Li₃H⁹⁺ as a chain with a short middle bond: a lower bound from the local energy, built term by term

An electron moves around these fixed nuclei, with positions (x, y, z) in bohr:
  1: charge 1 at (0, 0, −2.37)
  2: charge 3 at (0, 0, −1.07)
  3: charge 3 at (0, 0, −0.07)
  4: charge 3 at (0, 0, 1.23)
E is the ground-state energy. In atomic units, without the constant repulsion between the nuclei, H = −∇²/2 + V, where V is the sum over the nuclei of −(charge)/(distance from the nucleus). Write Δ for ∇².
A variational calculation with many Gaussians gives E ≈ −10.610 (computed). The task is to prove a lower bound without a basis set.

Terms that are alike share a coefficient, and are written as sums:
  Σ is over all the nuclei
  Σ_A is over nucleus 1
  Σ_B is over nucleus 2
  Σ_C is over nucleus 3
  Σ_D is over nucleus 4
  Σ_K is over the pair (2, 3), 1.0 apart
  Σ_L is over the pair (1, 2), 1.3 apart
  Σ_M is over the pair (3, 4), 1.3 apart
Inside a sum, a is the electron's distance from the first nucleus and b from the second. So |∇a| = 1 and Δa = 2/a, and c = ∇a·∇b is the cosine of the angle between the directions to the two nuclei. Also r² = x² + y² + z².

The local energy of φ = exp(−S) is
  W = Hφ/φ = V + ΔS/2 − |∇S|²/2.
For any state ψ, integration by parts gives ⟨ψ|H − W|ψ⟩ = ∫|∇ψ − ψ∇φ/φ|²/2 ≥ 0, so E ≥ inf W (Barta's inequality). Here S must be finite inside the region. It may have cusps, but no kink across a surface, which would add a delta function to W. W is concave in the coefficients of S, so optimizing them is a convex problem with one constraint for each configuration, and only a few constraints are active. Adding a multiple of f to S changes W at the rate Δf/2 − ∇S·∇f. It can raise the best bound by at most its coefficient times the sum of these rates, weighted by the active constraints' Lagrange multipliers. Limits are for ε → 0⁺. Where W diverges, the constraint is that its leading coefficient is not negative, and the rates are those of that coefficient. The rates use the printed coefficients. Multipliers and optimized values are only computed. The multipliers add up to 1, apart from those where W diverges, and negligible ones are left out. “Proved” means that W ≥ the bound was verified for all configurations by interval arithmetic on boxes, with 1/r as a coordinate far away, and with each pole bounded through its coefficient. Proved bounds are rounded down, and the gaps and their percentages come from the bounds and E as printed.

Start with S = α Σ_A(a) + β Σ_B(a) + γ Σ_C(a) + δ Σ_D(a), a product of orbitals on all the nuclei. W's poles at the nuclei must not be negative, so α ≥ 1, β ≥ 3, γ ≥ 3 and δ ≥ 3. But far away all the ∇a are parallel, so |∇S|² tends to at least 100, and the best bound is only −50. S needs each cusp only near its own nucleus.

Each new term comes from a scan of simple ones, with additive constants sized from the variational calculation. Every candidate in turn is added, with all the coefficients roughly optimized, and one is picked by how close its bound comes to the computed E, with a penalty for a long formula. The other candidates shown are sampled afterwards, favouring those that gain, but leaving out any that beat it or nearly tie. Pairs of the candidates shown are tried too, though some may be skipped. A pair is kept only if it looks clearly better than those tried that include the term picked and have no tiny coefficient. The search also tries dropping a term that it added earlier, or changing any additive constant in it. These tries are reported only when they are adopted.

Round 1. About 330 candidates are tried for a term ηf, including these:
  f = Σ_K(b/(0.5 + a)), Δf = Σ_K(2/(b(0.5 + a)) − 2b/(a(0.5 + a)²) − 2c/(0.5 + a)² + 2b/(0.5 + a)³).
  f = ln(Σ_A(exp(−2.5a)) + Σ_B(exp(−2.5a)) + 1.5 Σ_C(exp(−2.5a)) + Σ_D(exp(−2.5a))).
  f = ln(Σ(1/(2 + a)²)), for which, with m for the sum, ∇m = Σ((−2/(2 + a)³)∇a), Δm = Σ(6/(2 + a)⁴ − 4/(a(2 + a)³)) and Δf = Δm/m − |∇m|²/m².
  f = ln(0.03 Σ_A(exp(−6a)) + Σ_B(exp(−6a)) + Σ_C(exp(−6a)) + Σ_D(exp(−6a))).
With all the coefficients optimized again:
  f | best η | bound
  Σ_K(b/(0.5 + a)) | −1.4 | −24.64
  ln(Σ_A(exp(−2.5a)) + Σ_B(exp(−2.5a)) + 1.5 Σ_C(exp(−2.5a)) + Σ_D(exp(−2.5a))) | −1.2 | −10.88
  ln(Σ(1/(2 + a)²)) | −7.2 | −12.19
  ln(0.03 Σ_A(exp(−6a)) + Σ_B(exp(−6a)) + Σ_C(exp(−6a)) + Σ_D(exp(−6a))) | −0.40 | −13.31
Keep ln(Σ_A(exp(−2.5a)) + Σ_B(exp(−2.5a)) + 1.5 Σ_C(exp(−2.5a)) + Σ_D(exp(−2.5a))), so that S = α Σ_A(a) + β Σ_B(a) + γ Σ_C(a) + δ Σ_D(a) + η ln(Σ_A(exp(−2.5a)) + Σ_B(exp(−2.5a)) + 1.5 Σ_C(exp(−2.5a)) + Σ_D(exp(−2.5a))).
With η = −1.235, δ = 0.33, γ = 0.16, β = 0.4 and α = 0.17, E ≥ −10.9 is proved, which leaves a gap of 0.29 to the computed E.
At the optimum, the active constraints are:
  (1) (0.45, 0, −0.68), 0.60 from nucleus 2: multiplier 0.71
  (2) (0.44, 0, 0.03), 0.45 from nucleus 3: multiplier 0.15
  (3) (0, 0, 0.02), 0.090 from nucleus 3: multiplier 0.07
  (4) (0, 0, −1.17), 0.10 from nucleus 2: multiplier 0.07

Round 2. About 320 candidates are tried for a term ζf, including these:
  f = ln(Σ_A(exp(−6a)) + 30 Σ_B(exp(−6a)) + Σ_C(exp(−6a)) + Σ_D(exp(−6a))).
  f = Σ_K(ab/(1 + a + b)), Δf = Σ_K(2a/(b(1 + a + b)) + 2b/(a(1 + a + b)) + 2c/(1 + a + b) − 2a(2 + c)/(1 + a + b)² − 2b(2 + c)/(1 + a + b)² + 4ab(1 + c)/(1 + a + b)³).
  f = ln(Σ_A(exp(−6a)) + 10 Σ_B(exp(−6a)) + Σ_C(exp(−6a)) + Σ_D(exp(−6a))).
  f = Σ_L((a − b)²), Δf = Σ_L(12 − 4a/b − 4b/a − 4c).
  f = ln(Σ_A(exp(−3a)) + Σ_B(exp(−3a)) + Σ_C(exp(−3a)) + 10 Σ_D(exp(−3a))).
  f = Σ_L((a − b)⁴), Δf = Σ_L(8(a − b)³/a − 8(a − b)³/b + 24(1 − c)(a − b)²).
With all the coefficients optimized again:
  f | rates at (1), (2), (3), (4) | weighted sum | best ζ | bound
  ln(Σ_A(exp(−6a)) + 30 Σ_B(exp(−6a)) + Σ_C(exp(−6a)) + Σ_D(exp(−6a))) | 1.1, 9.7, −43, −39 | −3.5 | −0.0074 | −10.864
  Σ_K(ab/(1 + a + b)) | −0.28, −0.56, 3.7, 3.1 | 0.19 | 0.35 | −10.838
  ln(Σ_A(exp(−6a)) + 10 Σ_B(exp(−6a)) + Σ_C(exp(−6a)) + Σ_D(exp(−6a))) | 2.0, 8.0, −46, −39 | −3.3 | −0.0058 | −10.865
  Σ_L((a − b)²) | 0.87, 0.33, −1.3, −0.87 | 0.52 | 0.25 | −10.825
  ln(Σ_A(exp(−3a)) + Σ_B(exp(−3a)) + Σ_C(exp(−3a)) + 10 Σ_D(exp(−3a))) | 3.2, 3.4, −16, −17 | 0.47 | 0.038 | −10.869
  Σ_L((a − b)⁴) | 4.1, 1.3, −4.4, 17 | 4.0 | 0.031 | −10.834
Keep Σ_L((a − b)²), so that S = α Σ_A(a) + β Σ_B(a) + γ Σ_C(a) + δ Σ_D(a) + η ln(Σ_A(exp(−2.5a)) + Σ_B(exp(−2.5a)) + 1.5 Σ_C(exp(−2.5a)) + Σ_D(exp(−2.5a))) + ζ Σ_L((a − b)²).
With ζ = 0.2, η = −1.22, δ = 0.3, γ = 0.19, β = 0.91 and α = −0.41, E ≥ −10.84 is proved, which leaves a gap of 0.23.
At the optimum, the active constraints are:
  (1) (0.47, 0, −0.47), 0.62 from nucleus 3: multiplier 0.74
  (2) (0, 0, 0.04), 0.11 from nucleus 3: multiplier 0.12
  (3) (0.33, 0, 0.05), 0.35 from nucleus 3: multiplier 0.11
  (4) (0, 0, −1.41), 0.34 from nucleus 2: multiplier 0.03
  (5) (ε, 0, −1.07), on nucleus 2: εW → β − 2.15η − 2.6ζ − 3 (to three digits), multiplier 0.3

Round 3. About 320 candidates are tried for a term κf, including these:
  f = Σ_L(ln(a + b)), Δf = Σ_L(2/(a(a + b)) + 2/(b(a + b)) − 2(1 + c)/(a + b)²).
  f = Σ_M((a − b)²/(a + b)²), Δf = Σ_M(4(a − b)/(a(a + b)²) − 4(a − b)/(b(a + b)²) + 4(1 − c)/(a + b)² − 4(a − b)²/(a(a + b)³) − 4(a − b)²/(b(a + b)³) + 12(1 + c)(a − b)²/(a + b)⁴).
  f = Σ_K((a − b)²/(a + b)²), Δf = Σ_K(4(a − b)/(a(a + b)²) − 4(a − b)/(b(a + b)²) + 4(1 − c)/(a + b)² − 4(a − b)²/(a(a + b)³) − 4(a − b)²/(b(a + b)³) + 12(1 + c)(a − b)²/(a + b)⁴).
  f = ln(Σ_A(exp(−4a)) + Σ_B(exp(−4a)) + Σ_C(exp(−4a)) + 10 Σ_D(exp(−4a))).
One more from the sample is left out, because its weighted sum of rates is unreliable.
With all the coefficients optimized again:
  f | rates at (1), (2), (3), (4), (5) | weighted sum | best κ | bound
  Σ_L(ln(a + b)) | −0.030, −1.6, −0.79, 3.1, 0.77 | 0.023 | no gain (meaning under about 1% of what is left to gain)
  Σ_M((a − b)²/(a + b)²) | 0.824, −10.6, 2.29, 0.324, 0 | −0.40 | −0.017 | −10.822
  Σ_K((a − b)²/(a + b)²) | 1.3, −9.6, 1.6, 1.3, −4.0 | −1.2 | −0.022 | −10.808
  ln(Σ_A(exp(−4a)) + Σ_B(exp(−4a)) + Σ_C(exp(−4a)) + 10 Σ_D(exp(−4a))) | 5.8, −19, 3.3, 2.7, −3.9 | 1.3 | 0.060 | −10.765
Keep ln(Σ_A(exp(−4a)) + Σ_B(exp(−4a)) + Σ_C(exp(−4a)) + 10 Σ_D(exp(−4a))), so that S = α Σ_A(a) + β Σ_B(a) + γ Σ_C(a) + δ Σ_D(a) + η ln(Σ_A(exp(−2.5a)) + Σ_B(exp(−2.5a)) + 1.5 Σ_C(exp(−2.5a)) + Σ_D(exp(−2.5a))) + ζ Σ_L((a − b)²) + κ ln(Σ_A(exp(−4a)) + Σ_B(exp(−4a)) + Σ_C(exp(−4a)) + 10 Σ_D(exp(−4a))).
With κ = 0.06, ζ = 0.2, η = −1.332, δ = 0.28, γ = 0.15, β = 0.9 and α = −0.434, E ≥ −10.77 is proved, which leaves a gap of 0.16.
At the optimum, the active constraints are:
  (1) (0.43, 0, −0.21), 0.45 from nucleus 3: multiplier 0.68
  (2) (0.31, 0, 0.38), 0.55 from nucleus 3: multiplier 0.14
  (3) (0.25, 0, −0.75), 0.41 from nucleus 2: multiplier 0.1
  (4) (0, 0, −1.37), 0.30 from nucleus 2: multiplier 0.05
  (5) (0, 0, −0.03), 0.040 from nucleus 3: multiplier 0.03
  (6) (ε, 0, −1.07), on nucleus 2: εW → β − 2.15η − 2.6ζ − 3.9κ − 3 (to three digits), multiplier 0.21

Round 4. About 310 candidates are tried for a term νf, including these:
  f = ln(Σ_A(exp(−3a)) + 0.03 Σ_B(exp(−3a)) + Σ_C(exp(−3a)) + Σ_D(exp(−3a))).
  f = Σ_C(1/(0.2 + a²)), Δf = Σ_C(8a²/(0.2 + a²)³ − 6/(0.2 + a²)²).
  f = ln(Σ(1/(1 + a²))), for which, with m for the sum, ∇m = Σ((−2a/(1 + a²)²)∇a), Δm = Σ(8a²/(1 + a²)³ − 6/(1 + a²)²) and Δf = Δm/m − |∇m|²/m².
  f = Σ_D(ln(0.5 + a²)), Δf = Σ_D(6/(0.5 + a²) − 4a²/(0.5 + a²)²).
  f = ln(Σ(1/(0.1 + a²))), for which, with m for the sum, ∇m = Σ((−2a/(0.1 + a²)²)∇a), Δm = Σ(8a²/(0.1 + a²)³ − 6/(0.1 + a²)²) and Δf = Δm/m − |∇m|²/m².
With all the coefficients optimized again:
  f | rates at (1), (2), (3), (4), (5), (6) | weighted sum | best ν | bound
  ln(Σ_A(exp(−3a)) + 0.03 Σ_B(exp(−3a)) + Σ_C(exp(−3a)) + Σ_D(exp(−3a))) | 2.5, 2.8, −1.1, −1.7, −63, −0.89 | −0.18 | −0.022 | −10.761
  Σ_C(1/(0.2 + a²)) | 10, 9.4, 1.0, 2.7, −67, 0 | 6.3 | 0.0034 | −10.749
  ln(Σ(1/(1 + a²))) | 0.35, 0.079, −0.71, −0.55, −1.2, 0 | 0.11 | 0.13 | −10.755
  Σ_D(ln(0.5 + a²)) | −0.78, 3.0, 0.25, −2.3, 4.7, 0 | −0.059 | −0.088 | −10.762
  ln(Σ(1/(0.1 + a²))) | 3.7, 3.2, 0.32, 0.92, −23, 0 | 2.4 | 0.013 | −10.746
Keep ln(Σ(1/(0.1 + a²))), so that S = α Σ_A(a) + β Σ_B(a) + γ Σ_C(a) + δ Σ_D(a) + η ln(Σ_A(exp(−2.5a)) + Σ_B(exp(−2.5a)) + 1.5 Σ_C(exp(−2.5a)) + Σ_D(exp(−2.5a))) + ζ Σ_L((a − b)²) + κ ln(Σ_A(exp(−4a)) + Σ_B(exp(−4a)) + Σ_C(exp(−4a)) + 10 Σ_D(exp(−4a))) + ν ln(Σ(1/(0.1 + a²))).
With ν = 0.013, κ = 0.07, ζ = 0.2, η = −1.36, δ = 0.32, γ = 0.14, β = 0.891 and α = −0.405, E ≥ −10.753 is proved, which leaves a gap of 0.14.
At the optimum, the active constraints are:
  (1) (0.5, 0, −0.23), 0.52 from nucleus 3: multiplier 0.56
  (2) (0, 0, −0.83), 0.24 from nucleus 2: multiplier 0.13
  (3) (0.1, 0, −0.01), 0.12 from nucleus 3: multiplier 0.12
  (4) (0.5, 0, 0.37), 0.67 from nucleus 3: multiplier 0.1
  (5) (0, 0, −1.33), 0.26 from nucleus 2: multiplier 0.09
  (6) (ε, 0, −1.07), on nucleus 2: εW → β − 2.15η − 2.6ζ − 3.9κ − 3 (to three digits), multiplier 0.055

Round 5. About 300 candidates are tried for a term τf, including these:
  f = z²/√(0.05 + r²), Δf = −7z²/((0.05 + r²)√(0.05 + r²)) + 3r²z²/((0.05 + r²)²√(0.05 + r²)) + 2/√(0.05 + r²).
  f = Σ_M(ln(a + b)), Δf = Σ_M(2/(a(a + b)) + 2/(b(a + b)) − 2(1 + c)/(a + b)²).
  f = Σ_L(1/(a + b)), Δf = Σ_L(−2/(a(a + b)²) − 2/(b(a + b)²) + 4(1 + c)/(a + b)³).
  f = Σ_L(1/(0.5 + ab)), Δf = Σ_L(−2a/(b(0.5 + ab)²) − 2b/(a(0.5 + ab)²) − 2c/(0.5 + ab)² + 2a²/(0.5 + ab)³ + 2b²/(0.5 + ab)³ + 4abc/(0.5 + ab)³).
  f = Σ_A(1/(0.5 + a²)), Δf = Σ_A(8a²/(0.5 + a²)³ − 6/(0.5 + a²)²).
  f = z²/(0.2 + r²)², Δf = 2/(0.2 + r²)² − 28z²/(0.2 + r²)³ + 24r²z²/(0.2 + r²)⁴.
With all the coefficients optimized again:
  f | rates at (1), (2), (3), (4), (5), (6) | weighted sum | best τ | bound
  z²/√(0.05 + r²) | 1.3, 0.15, 4.2, −0.42, −4.3, 0 | 0.82 | 0.027 | −10.735
  Σ_M(ln(a + b)) | −1.21, 1.26, 5.42, −0.490, −1.65, 0 | −0.061 | no gain
  Σ_L(1/(a + b)) | 0.15, −0.034, 0.32, 0.23, −2.8, −0.59 | −0.14 | −0.055 | −10.741
  Σ_L(1/(0.5 + ab)) | 0.49, −2.3, 0.77, 0.45, 0.43, −5.2 | −0.13 | no gain
  Σ_A(1/(0.5 + a²)) | 0.090, 0.50, 0.26, 0.18, −3.0, 0 | −0.11 | −0.078 | −10.741
  z²/(0.2 + r²)² | 3.3, −4.8, 23, 0.37, 1.4, 0 | 4.1 | 0.0065 | −10.730
Keep z²/(0.2 + r²)², so that S = α Σ_A(a) + β Σ_B(a) + γ Σ_C(a) + δ Σ_D(a) + η ln(Σ_A(exp(−2.5a)) + Σ_B(exp(−2.5a)) + 1.5 Σ_C(exp(−2.5a)) + Σ_D(exp(−2.5a))) + ζ Σ_L((a − b)²) + κ ln(Σ_A(exp(−4a)) + Σ_B(exp(−4a)) + Σ_C(exp(−4a)) + 10 Σ_D(exp(−4a))) + ν ln(Σ(1/(0.1 + a²))) + τz²/(0.2 + r²)².
With τ = 0.006, ν = 0.017, κ = 0.06, ζ = 0.2, η = −1.33, δ = 0.356, γ = 0.164, β = 0.901 and α = −0.363, E ≥ −10.735 is proved, which leaves a gap of 0.13.
At the optimum, the active constraints are:
  (1) (0.6, 0, −0.28), 0.64 from nucleus 3: multiplier 0.54
  (2) (0, 0, −0.83), 0.24 from nucleus 2: multiplier 0.2
  (3) (0, 0, −1.32), 0.25 from nucleus 2: multiplier 0.11
  (4) (0, 0, 0.35), 0.42 from nucleus 3: multiplier 0.07
  (5) (0, 0, −0.01), 0.060 from nucleus 3: multiplier 0.05
  (6) (0.7, 0, −0.95), 0.71 from nucleus 2: multiplier 0.03

Round 6. About 300 candidates are tried for a term ξf, including these:
  f = Σ_L((a − b)³), Δf = Σ_L(−6a²/b + 30a + 6b²/a − 30b − 12ac + 12bc).
  f = Σ_C(ln(0.5 + a)), Δf = Σ_C(2/(a(0.5 + a)) − 1/(0.5 + a)²).
  f = Σ_M((a − b)³), Δf = Σ_M(−6a²/b + 30a + 6b²/a − 30b − 12ac + 12bc).
  f = Σ_D(1/(0.2 + a²)), Δf = Σ_D(8a²/(0.2 + a²)³ − 6/(0.2 + a²)²).
  f = Σ_L(ln(a + b)).
  f = Σ_L((a − b)⁴).
With all the coefficients optimized again:
  f | rates at (1), (2), (3), (4), (5), (6) | weighted sum | best ξ | bound
  Σ_L((a − b)³) | 2.71, −17.8, 17.2, −1.71, −2.63, 5.61 | −0.29 | −0.050 | −10.714
  Σ_C(ln(0.5 + a)) | −1.7, 1.7, −1.7, −0.82, 22, −1.2 | 0.24 | 0.042 | −10.723
  Σ_M((a − b)³) | −4.1, 4.2, 2.1, −8.0, 25, −2.3 | −0.52 | −0.0092 | −10.727
  Σ_D(1/(0.2 + a²)) | 0.66, −0.21, 0.42, −4.6, −2.5, 0.29 | −0.078 | no gain
  Σ_L(ln(a + b)) | −0.46, 0.70, 3.8, −1.1, −1.7, −1.1 | 0.11 | 0.061 | −10.726
  Σ_L((a − b)⁴) | 4.7, −31, 23, −3.0, −4.6, 7.8 | −1.3 | −0.020 | −10.712
Keep Σ_L((a − b)⁴), so that S = α Σ_A(a) + β Σ_B(a) + γ Σ_C(a) + δ Σ_D(a) + η ln(Σ_A(exp(−2.5a)) + Σ_B(exp(−2.5a)) + 1.5 Σ_C(exp(−2.5a)) + Σ_D(exp(−2.5a))) + ζ Σ_L((a − b)²) + κ ln(Σ_A(exp(−4a)) + Σ_B(exp(−4a)) + Σ_C(exp(−4a)) + 10 Σ_D(exp(−4a))) + ν ln(Σ(1/(0.1 + a²))) + τz²/(0.2 + r²)² + ξ Σ_L((a − b)⁴).
With ξ = −0.02, τ = 0.005, ν = 0.02, κ = 0.07, ζ = 0.38, η = −1.346, δ = 0.344, γ = 0.168, β = 1.207 and α = −0.7, E ≥ −10.717 is proved, which leaves a gap of 0.11.

In all, S = −0.7 Σ_A(a) + 1.207 Σ_B(a) + 0.168 Σ_C(a) + 0.344 Σ_D(a) − 1.346 ln(Σ_A(exp(−2.5a)) + Σ_B(exp(−2.5a)) + 1.5 Σ_C(exp(−2.5a)) + Σ_D(exp(−2.5a))) + 0.38 Σ_L((a − b)²) + 0.07 ln(Σ_A(exp(−4a)) + Σ_B(exp(−4a)) + Σ_C(exp(−4a)) + 10 Σ_D(exp(−4a))) + 0.02 ln(Σ(1/(0.1 + a²))) + 0.005z²/(0.2 + r²)² − 0.02 Σ_L((a − b)⁴)
gives E ≥ −10.717. The gap is 1.0% of the binding energy, −E.